The best order of 6 unequal ions in a linear harmonic trap

6 classical particles move on the x axis: 4 of kind A (charge q = 1, trap energy 1.5x²) and 2 of kind B (charge q = 4, trap energy 2x²). A pair at distance r adds qq′/r. Find the order in the ground state, and enclose its energy E₀.

Bounds, including the cost of other orders, are rounded outwards (lower ones down, upper ones up), and the closest rival's energy down and its slack up. Percentages come from the printed bounds.

Clusters first. Write each trap energy as kx²/2. The k total 20, so Lagrange's identity bounds the trap energy below by Σ_pairs kk′r²/40, and each pair can be minimized alone.
pair | number | energy | best r | minimum
AA | 6 | (9/40)r² + 1/r | 1.305 | 1.1495
AB | 8 | (3/10)r² + 4/r | 1.882 | 3.1880
BB | 1 | (2/5)r² + 16/r | 2.714 | 8.8417
So E₀ ≥ 41.24. The sum of a triple's three such pair energies has the minimum (certified as below) AAA 3.847 (×4), AAB 8.027 (×12), BAB 15.607 (×4). Each pair lies in 4 triples, and dividing the total by 4 gives E₀ ≥ 43.53. The 15 clusters of 4, divided by 6, give 45.23. The 6 clusters of 5, divided by 4, give 46.58.

In a fixed order each pair energy is convex in x′ − x, so it lies above its tangent at trial positions, a constant force qq′/r². The particles then decouple. With G the net force on one from the others, minimizing kx²/2 − Gx gives E ≥ E_trial − Σ (kx − G)²/(2k) for that whole order. Take BAAAAB at −1.87, −0.77, −0.25, 0.25, 0.77, 1.87. For each later particle, a row gives the distance, the pair energy and the force on that particle.
B₁ | 1.1, 3.63636, 3.3058 | 1.62, 2.46914, 1.5242 | 2.12, 1.88679, 0.89 | 2.64, 1.51515, 0.5739 | 3.74, 4.27807, 1.1439
A₂ | 0.52, 1.92308, 3.6982 | 1.02, 0.98039, 0.9612 | 1.54, 0.64935, 0.4217 | 2.64, 1.51515, 0.5739
A₃ | 0.5, 2, 4 | 1.02, 0.98039, 0.9612 | 2.12, 1.88679, 0.89
A₄ | 0.52, 1.92308, 3.6982 | 1.62, 2.46914, 1.5242
A₅ | 1.1, 3.63636, 3.3058
particle | G | kx | slack
B₁ | −7.4378 | −7.48 | 0.000223
A₂ | −2.3492 | −2.31 | 0.000256
A₃ | −0.6288 | −0.75 | 0.00245
A₄ | 0.6288 | 0.75 | 0.00245
A₅ | 2.3492 | 2.31 | 0.000256
B₆ | 7.4378 | 7.48 | 0.000223
The rows' pair energies sum to 13.78551 + 5.06797 + 4.86718 + 4.39222 + 3.63636, and the trap adds 15.95380. The minimum for BAAAAB is therefore in [47.6971, 47.7031].

trial for BAAAAB | lower | upper | gap/E₀
equal spacing 0.7 from −1.75, matched to the equilibrium | 19 | 51 | 67%
equilibrium rounded to 0.1 | 43.7 | 47.9 | 8.8%
equilibrium rounded to 0.01 | 47.6971 | 47.7031 | 0.013%
equilibrium rounded to 0.001 | 47.702557 | 47.702646 | 0.00019%
Measured from the final upper bound, the cluster bounds leave 14%, 8.7%, 5.2% and 2.4%.

The closest rival, ABAAAB, taken at −2, −1.1, −0.2, 0.3, 0.8, 1.9, has the unbalanced forces 0.1735, −0.5266, −0.0601, −0.2326, 0.5298, 0.2161, so it can't go below its energy less its slack, 51.393 − 0.102 = 51.291. Certifying all 9 orders (up to reflection) at their equilibria, in interval arithmetic, took under 0.01 s.
rank | order | spacings | E, at least
1 | BAAAAB | 1.10, 0.52, 0.50, 0.52, 1.10 | 47.702638
2 | ABAAAB | 0.88, 0.91, 0.51, 0.52, 1.10 | 51.38
3 | AABAAB | 0.58, 0.81, 0.85, 0.53, 1.11 | 53.30
4 | AAAABB | 0.57, 0.50, 0.49, 0.85, 1.52 | 53.53
5 | AAABAB | 0.57, 0.51, 0.81, 0.87, 1.13 | 53.97
6 | ABAABA | 0.88, 0.92, 0.52, 0.92, 0.88 | 55.23
7 | AABABA | 0.57, 0.80, 0.88, 0.94, 0.87 | 57.37
8 | AAABBA | 0.57, 0.50, 0.80, 1.34, 0.85 | 58.40
9 | AABBAA | 0.56, 0.79, 1.29, 0.79, 0.56 | 59.86
The first equilibrium's energy is at most 47.702639. So 47.702638 ≤ E₀ ≤ 47.702639, and the ground state is BAAAAB. Any inequivalent order costs at least 3.6 more, about 7.5% of E₀.